Casimir bounds for Fe₆ as a sulfide-bridged prismane

All 6 sites are Fe²⁺ (s = 2). H = Σ J Sᵢ·Sⱼ over 12 bonds (model values, cm⁻¹):
J = 150 on 1–3, 1–5, 2–4, 2–6, 3–5, 4–6
J = 50 on 1–2, 1–6, 2–3, 3–4, 4–5, 5–6
Bound E₀, the lowest of its 15,625 energies, by splitting H into solvable pieces.

Bounds are rounded outwards (lower ones down, upper ones up). Gaps, the slack and its shares come from the printed numbers.

If H is a sum of pieces, E₀ is at least the sum of their lowest eigenvalues. S(A) sums the spins on the sites A, so S(A)² = Σ s(s+1) + 2Σ Sᵢ·Sⱼ. Two such spins of sizes a and b, coupled to c (written a ⊗ b → c), have S(A)·S(B) = [c(c+1) − a(a+1) − b(b+1)]/2. Images are under the 12 symmetries generated by (2 6)(3 5) and (1 2)(3 6)(4 5).

Minimizing each bond, E₀ ≥ −6×50×2×(2 + 1) − 6×150×2×(2 + 1) = −7200. That would need S₁·S(2,3,5,6) = −4×6 = −24, below its minimum −18.

A star is a site with some of its neighbours. A linear program shares the couplings among stars:
  25 S₁·S(2,3,5) ≥ −25×2×(6 + 1) = −350 [12 images]
  25 S₁·S(3,5) ≥ −25×2×(4 + 1) = −250; likewise S₂·S(4,6), S₃·S(1,5), S₄·S(2,6), S₅·S(1,3) and S₆·S(2,4)
Pairs in several pieces get their full J: 2×25 = 50 on 1–2; 6×25 = 150 on 1–3 (and pairs equivalent by symmetry). So E₀ ≥ −12×350 − 6×250 = −5700. No weights do better: ⟨Sᵢ·Sⱼ⟩ = −4 on 1–2, 1–6, 2–3, 3–4, 4–5, 5–6; −5 on 1–3, 1–5, 2–4, 2–6, 3–5, 4–6 obeys all such inequalities at this energy. But it makes S(1,3,5)² = 18 + 2×(−3×5) = −12, below its minimum 0.

Adding triangles:
  12.5 S(1,2,3)² ≥ 0; likewise S(1,2,6)², S(1,5,6)², S(2,3,4)², S(3,4,5)² and S(4,5,6)²
  62.5 S(1,3,5)² ≥ 0; likewise S(2,4,6)²
Pairs in several pieces get their full J: 2×25 = 50 on 1–2; 125 + 25 = 150 on 1–3 (and pairs equivalent by symmetry). Subtract the squares' s(s+1) terms, 600×6 = 3600. So E₀ ≥ −3600. Bicliques such as S(1,4)·S(2,3,5,6) gain nothing.

S(A)², S(B)² and S(A)·S(B) commute, so mixed pieces are solvable too, bonded or not:
  25 S(1,3)·S(2,5) + 25 S(1,3)² is least at 2 ⊗ 4 → 2: 25×(−10) + 25×6 = −100 [6 images]
  15 S₁·S(3,5) + 10 S(3,5)² is least at 2 ⊗ 2 → 0: 15×(−6) + 10×6 = −30 [6 images]
Pairs in several pieces get their full J: 2×25 = 50 on 1–2; 50 + 2×25 + 20 + 2×15 = 150 on 1–3 (and pairs equivalent by symmetry). Subtract the squares' s(s+1) terms, 420×6 = 2520. So E₀ ≥ −6×100 − 6×30 − 2520 = −3300.

Any state's mean energy bounds E₀ from above. A collinear state with 2, 5 down frustrates 1–3, 1–6, 3–4, 4–6 and gives −4×600 − 4×200 + 2×200 + 2×600 = −1600. In a coupled state Sᵢ acts as gᵢS(A) (projection theorem), with g = 1 at first. Joining A to B adds the energy K times the product S(A)·S(B), where K = Σ J gᵢgⱼ over the bonds between them:
  Align S(1,4) to 4: g = 1/2.
  Align S(2,5) to 4: g = 1/2.
  Align S(3,6) to 4: g = 1/2.
  S(1,4) with S(2,5), 4 ⊗ 4 → 4: product (20 − 20 − 20)/2 = −10, K = 2×50×(1/2)×(1/2) + 2×150×(1/2)×(1/2) = 100, energy −1000; g scales by 1/2 and 1/2.
  S(1,2,4,5) with S(3,6), 4 ⊗ 4 → 0: product (0 − 20 − 20)/2 = −20, K = 4×150×(1/4)×(1/2) + 4×50×(1/4)×(1/2) = 100, energy −2000.
So E₀ ≤ −1000 − 2000 = −3000, with S = 0.

method | certified E₀ | relative gap to −3093.9
12 bonds | ≥ −7200.0 | 133%
+ 66 stars | ≥ −5700.0 | 84%
+ 8 triangles | ≥ −3600.0 | 16%
+ 30 bicliques | ≥ −3600.0 | 16%
12 pieces as above | ≥ −3300.0 | 6.7%
SDP, ⟨O†O⟩ ≥ 0 for O linear in the spins (3 moments, <0.1 s) | ≥ −3600.1 | 16%
SDP, O quadratic (20 moments, <0.1 s) | ≥ −3129.4 | 1.1%
collinear | ≤ −1600.0 | 48%
coupled | ≤ −3000.0 | 3.0%
diagonalization (blocks ≤ 295, 0.1 s) | −3094.0 to −3093.9 | 0

Uncertified ⟨Sᵢ·Sⱼ⟩, averaged over images, in the ground state (coupled state in brackets): −2.06 (−2.50) on 1–2, −2.75 (−2.50) on 1–3. The last split's slack, −3093.9 + 3300 = 206.1, divides among its pieces by how far their means in that state (from unrounded correlations) exceed their minima:
piece | mean | minimum | share with images
25 S(1,3)·S(2,5) + 25 S(1,3)² | −78.1 | −100 | 64%
15 S₁·S(3,5) + 10 S(3,5)² | −17.5 | −30 | 36%

Diagonalization finds S = 0 for the ground state. It puts other total spins, led by 1, above −2992.5, so at least 101.4 cm⁻¹ higher.